Quantum energy of scalar vibrations on the square lattice with third neighbours at T = 1/4

The infinite square lattice with third neighbours has a site at each integer (r₁,r₂). Sites that differ by (1,0) or (0,1) share a bond of type 1, and those that differ by (2,0) or (0,2) share a bond of type 2. Each site has one displacement u, with mass 1 and a pinning energy (1/2)u². Bonds have energy ½κ(u − u′)², with κ = 2 on type 1 and 1 on type 2. With ħ and Boltzmann's constant 1, bound W, the excess of the quantum over the classical mean energy per mode.

Bounds are rounded outwards (lower ones down, upper ones up), and the gaps between them come from the printed numbers.

W is the mean of g = T(y coth y − 1), y = 2√x, over the eigenvalues x = ω² of D, the matrix of force constants. As a sum of 2Tx/(x + ν²) over Matsubara frequencies ν, g(x) has derivatives of alternating sign. The largest absolute row sum of D is 25, so x ≤ 25, and pinning gives x ≥ 1.

Summing the squares in a row of Dᵏ gives the diagonal of D²ᵏ.
D²: 13² + 4×2² + 4×1² = 189; D⁴: 189² + 4×48² + 4×22² + 4×8² + 12×4² + 4×2² + 4×1² = 47341; D⁶: 2929² + 4×954² + 4×408² + 4×264² + 4×142² + 8×120² + 4×54² + 4×27² + 8×24² + 8×12² + 12×6² + 8×3² + 4×1² = 13380849.

For k = 0, 1, …, the moments mₖ = ⟨xᵏ⟩ begin 1, 13, 189, 2929, 47341, 787753, 13380849, 230688597. The means of (25 − x)xᵏ begin 12, 136, 1796, 25884, 395772, 6312976. Those of (x − 1)xᵏ begin 12, 176, 2740, 44412, 740412, 12593096, and with both factors 124, 1660, 24088, 369888.

A Gauss, Radau or Lobatto rule replaces the spectrum by a few weighted nodes with the same moments up to order K, fixing none, one or both ends of x's range as nodes. The others are the roots of a polynomial that is orthogonal under the weight which vanishes at those ends. The rule integrates a Hermite interpolant of g, whose remainder has one sign, so rules with a node at 1 give lower bounds and the others upper bounds.
K = 1: Lobatto gives (1/2) g(1) + (1/2) g(25) ≈ 0.134 + 1.125, so W ≥ 1.259.
   Gauss gives g(13), so W ≤ 1.553.
K = 2: Radau gives (5/41) g(1) + (36/41) g(44/3) ≈ 0.0328 + 1.4618, so W ≥ 1.494.
   Radau gives (36/41) g(34/3) + (5/41) g(25) ≈ 1.2585 + 0.2744, so W ≤ 1.533.
K = 3: Lobatto gives (191/2304) g(1) + 0.8620 g(415/31) + (119/2160) g(25) ≈ 0.022 + 1.361 + 0.124, so W ≥ 1.507.
   Gauss, from the roots of 5x² − 118x + 589, gives 0.3704 g((59 − 2√134)/5) + 0.6296 g((59 + 2√134)/5) ≈ 0.403 + 1.119, so W ≤ 1.522.
K = 4: Radau, from the roots of 119x² − 3169x + 19307, gives 0.03697 g(1) + 0.463452 g(9.43584) + 0.499579 g(17.1944) ≈ 0.00993 + 0.59596 + 0.91089, so W ≥ 1.5167.
   Radau, from the roots of 191x² − 4147x + 18413, gives 0.286633 g(6.22460) + 0.695749 g(15.4874) + 0.017618 g(25) ≈ 0.28594 + 1.19509 + 0.03964, so W ≤ 1.5207.
K = 5: Lobatto, from the roots of 14457x² − 367502x + 2111396, gives 0.03131 g(1) + 0.407038 g(8.77293) + 0.555942 g(16.6474) + 0.005711 g(25) ≈ 0.00841 + 0.50105 + 0.99517 + 0.01285, so W ≥ 1.5174.
   Gauss, from the roots of 601x³ − 19427x² + 180094x − 429848, gives 0.10587 g(3.6839) + 0.476446 g(11.0154) + 0.41768 g(17.625) ≈ 0.07523 + 0.67154 + 0.77234, so W ≤ 1.5192.
K = 6: Radau, from the roots of 13429x³ − 483764x² + 5347057x − 17664785, gives 0.01962 g(1) + 0.1701258 g(6.100496) + 0.4365462 g(12.09352) + 0.373708 g(17.8298) ≈ 0.005271 + 0.167588 + 0.649926 + 0.695571, so W ≥ 1.51835.
   Radau, from the roots of 330313x³ − 10278506x² + 90324457x − 197812589, gives 0.088311 g(3.2941) + 0.453813 g(10.4857) + 0.456303 g(17.3376) + 0.001573 g(25) ≈ 0.05818 + 0.62131 + 0.83591 + 0.00354, so W ≤ 1.51894.

Gaps are relative to the last row's midpoint, W ≈ 1.52, and some odd K are skipped.
K | W ≥ | W ≤ | gap/W
6 | 1.51835 | 1.51894 | 0.039%
7 | 1.51847 | 1.51874 | 0.018%
8 | 1.51860 | 1.51871 | 0.0072%
10 | 1.518644 | 1.518663 | 0.0013%
12 | 1.5186511 | 1.5186545 | 0.00022%
13 | 1.5186516 | 1.5186531 | 9.9×10⁻⁵%
These rules and 20 exact moments took 0.07 s. The Wigner–Kirkwood series begins 13/3 − 84/5 + 93728/945 − 432832/675 ≈ −554.5, with growing terms. Over a range of T, K = 8 gives:
T | W ≥ | W ≤
1 | 0.890072 | 0.890073
1/2 | 1.275879 | 1.275883
1/4 | 1.51860 | 1.51871
1/8 | 1.64333 | 1.64354
1/16 | 1.70583 | 1.70604

The derivatives of √x and ln x alternate too, so the K = 13 rules put the zero-point energy per mode at 1.7684309 ≤ ⟨ω⟩/2 ≤ 1.7684400. Applied to T ln(2 sinh y), which includes the classical T ln(ω/T), they give the whole free energy per mode, 1.768388 ≤ f ≤ 1.768401.